Classical Heisenberg spins on the checkerboard lattice, with J₁, J₂, J₂′ and J₃

The infinite checkerboard lattice consists of the integer points (x, y) with x + y odd, with metric R² = x² + y². Only symmetries that also keep the grid of points with x and y both even count. Each site has a classical unit vector S in three dimensions, and H = Σ J Sᵢ·Sⱼ, counting each pair once, with couplings labelled by symmetry class.

class | R² | example | pairs per site
1 | 2 | (1,0) to (0,1) | 2
2 | 4 | (−1,0) to (1,0) | 1
2′ | 4 | (0,1) to (2,1) | 1
3 | 8 | (−1,0) to (1,2) | 2

Bound the ground-state energy per site, E₀, for (J₁, J₂, J₂′, J₃) = (5, 3, −2, 1), (4, 3, 2, 1), (8, −3, −4, 1) and (4, 2, −2, 1).

Decimal bounds are rounded outwards (lower ones down, upper ones up). Gaps come from the printed bounds.

The Luttinger–Tisza method relaxes |S| = 1 on every site to ⟨|S|²⟩ = 1 on average. The energy is then a quadratic form in Fourier modes, so E₀ ≥ min λ(k), where λ is the lowest eigenvalue of Λ = ½ Σ J e^(ik·r), summed over the separations r from one sublattice to another. Here k·r = ux + vy, and the sublattices are those of (0,1) and (1,0). The nonzero upper entries are
Λ₁₁ = J₂ cos 2v + J₂′ cos 2u + 2J₃ cos 2u cos 2v
Λ₁₂ = 2J₁ cos u cos v
Λ₂₂ = J₂ cos 2u + J₂′ cos 2v + 2J₃ cos 2u cos 2v

Symmetric points of the zone, with some exact eigenvalues, are:
k₁ = (0°, 0°): J₂ + J₂′ + 2J₃ − 2J₁, 2J₁ + J₂ + J₂′ + 2J₃
k₂ = (90°, 0°): J₂ − J₂′ − 2J₃, J₂′ − J₂ − 2J₃
k₃ = (90°, 90°): 2J₃ − J₂ − J₂′ (×2)

For (5, 3, −2, 1), in terms of each class's mean C = ⟨Sᵢ·Sⱼ⟩, the energy per site is E = 10C₁ + 3C₂ − 2C₂′ + 2C₃ ≥ −17. A squared sum of the spins a, b, c, … of a cluster is never negative, and averaging it over the cluster's symmetry images constrains these means. Brackets give the classes of its pairs. Elaborate squares can do better than simple ones, but are listed only where they match the best bound from λ.
On the square a (0,−1), b (−1,0), c (1,0), d (0,1) [ab, ac, bd, cd in class 1; ad, bc in 2], ⟨|a + b + c + d|²⟩ = 4 + 8C₁ + 4C₂, so L₁ = 1 + 2C₁ + C₂ ≥ 0.
On the square a (−1,0), b (1,0), c (−1,2), d (1,2) [ab, cd in 2; ac, bd in 2′; ad, bc in 3], ⟨|b + c − a − d|²⟩ = 4 − 4C₂ − 4C₂′ + 4C₃, so L₂ = 1 − C₂ − C₂′ + C₃ ≥ 0. So E + 7 = 5L₁ + 2L₂ ≥ 0.
In floating point, λ = −7, −7, 1 at the symmetric points. The least found is −7, at k₁ and k₂.
Collinear spins at azimuth k·r + φ on the site at r (one φ for each sublattice), with k = (0°, 0°), φ = (0°, 180°), all at polar angle 90° (as whenever none is given), have C = (−1, 1, 1, 1) and E = −7. So E₀ = −7. Relative to the size of the upper bound, the gaps were 143% (bonds) and 0 (squares). The lower bound used only ⟨|S|²⟩ = 1, so it holds for every mode. The uniform mode has eigenvalue 13, so at magnetization M, E ≥ −7 + 20M², and a field h ≥ 40, which adds −hM, saturates the spins.

For (4, 3, 2, 1), E = 8C₁ + 3C₂ + 2C₂′ + 2C₃ ≥ −15.
On the centred square a (0,−1), b (2,−1), c (1,0), d (0,1), e (2,1) [ac, bc, cd, ce in 1; ad, be in 2; ab, de in 2′; ae, bd in 3], ⟨|a + b + 2c + d + e|²⟩ = 8 + 16C₁ + 4C₂ + 4C₂′ + 4C₃, so L₃ = 2 + 4C₁ + C₂ + C₂′ + C₃ ≥ 0.
On the sites of L₃, L₄ = ⟨|a + b + c + d + e|²⟩ = 5 + 8C₁ + 4C₂ + 4C₂′ + 4C₃ ≥ 0. So E + 17/4 = L₁ + L₃ + (1/4)L₄ ≥ 0.
Here λ = −1, −3, −3 at the symmetric points. The least found is −33/8, at k = (52.2°, 52.2°). A grid of N steps along each reciprocal period misses at most B(2π/N)²/8, where B sums bounds on Λ's second derivatives in those phases. With B = 14, the grids N = 8, 64, 8192 (refined only where needed, in interval arithmetic) have the least λ = −4, −4.1238, −33/8, and so prove E₀ ≥ −5.08, −4.141, −4.1251.
Coplanar spins with k = (52.2°, 52.2°), φ = (0°, 180°) have C = (−0.375655, −0.248690, −0.248690, 0.061847) and E ≤ −4.1249. So −4.1251 ≤ E₀ ≤ −4.1249. The gaps were 264% (bonds), 3.0% (squares) and 0.0048% (Luttinger–Tisza, all from the grid and rounding).

For (8, −3, −4, 1), E = 16C₁ − 3C₂ − 4C₂′ + 2C₃ ≥ −25. Better, E + 21 = 2L₂ + 16(1 + C₁) + (1 − C₂) + 2(1 − C₂′) ≥ 0.
Here λ = −21, −3, 9 at the symmetric points. The least found is −21, at k₁.
Collinear spins with k = (0°, 0°), φ = (0°, 180°) have C = (−1, 1, 1, 1) and E = −21. So E₀ = −21. The gaps were 19% (bonds) and 0 (squares).

For (4, 2, −2, 1), E = 8C₁ + 2C₂ − 2C₂′ + 2C₃ ≥ −14. Better, E + 6 = 4L₁ + 2L₂ ≥ 0.
Here λ = −6, −6, 2 at the symmetric points. The least found is −6, at k₁ and k₂.
Collinear spins with k = (0°, 0°), φ = (0°, 180°) have C = (−1, 1, 1, 1) and E = −6. So E₀ = −6. The gaps were 133% (bonds) and 0 (squares).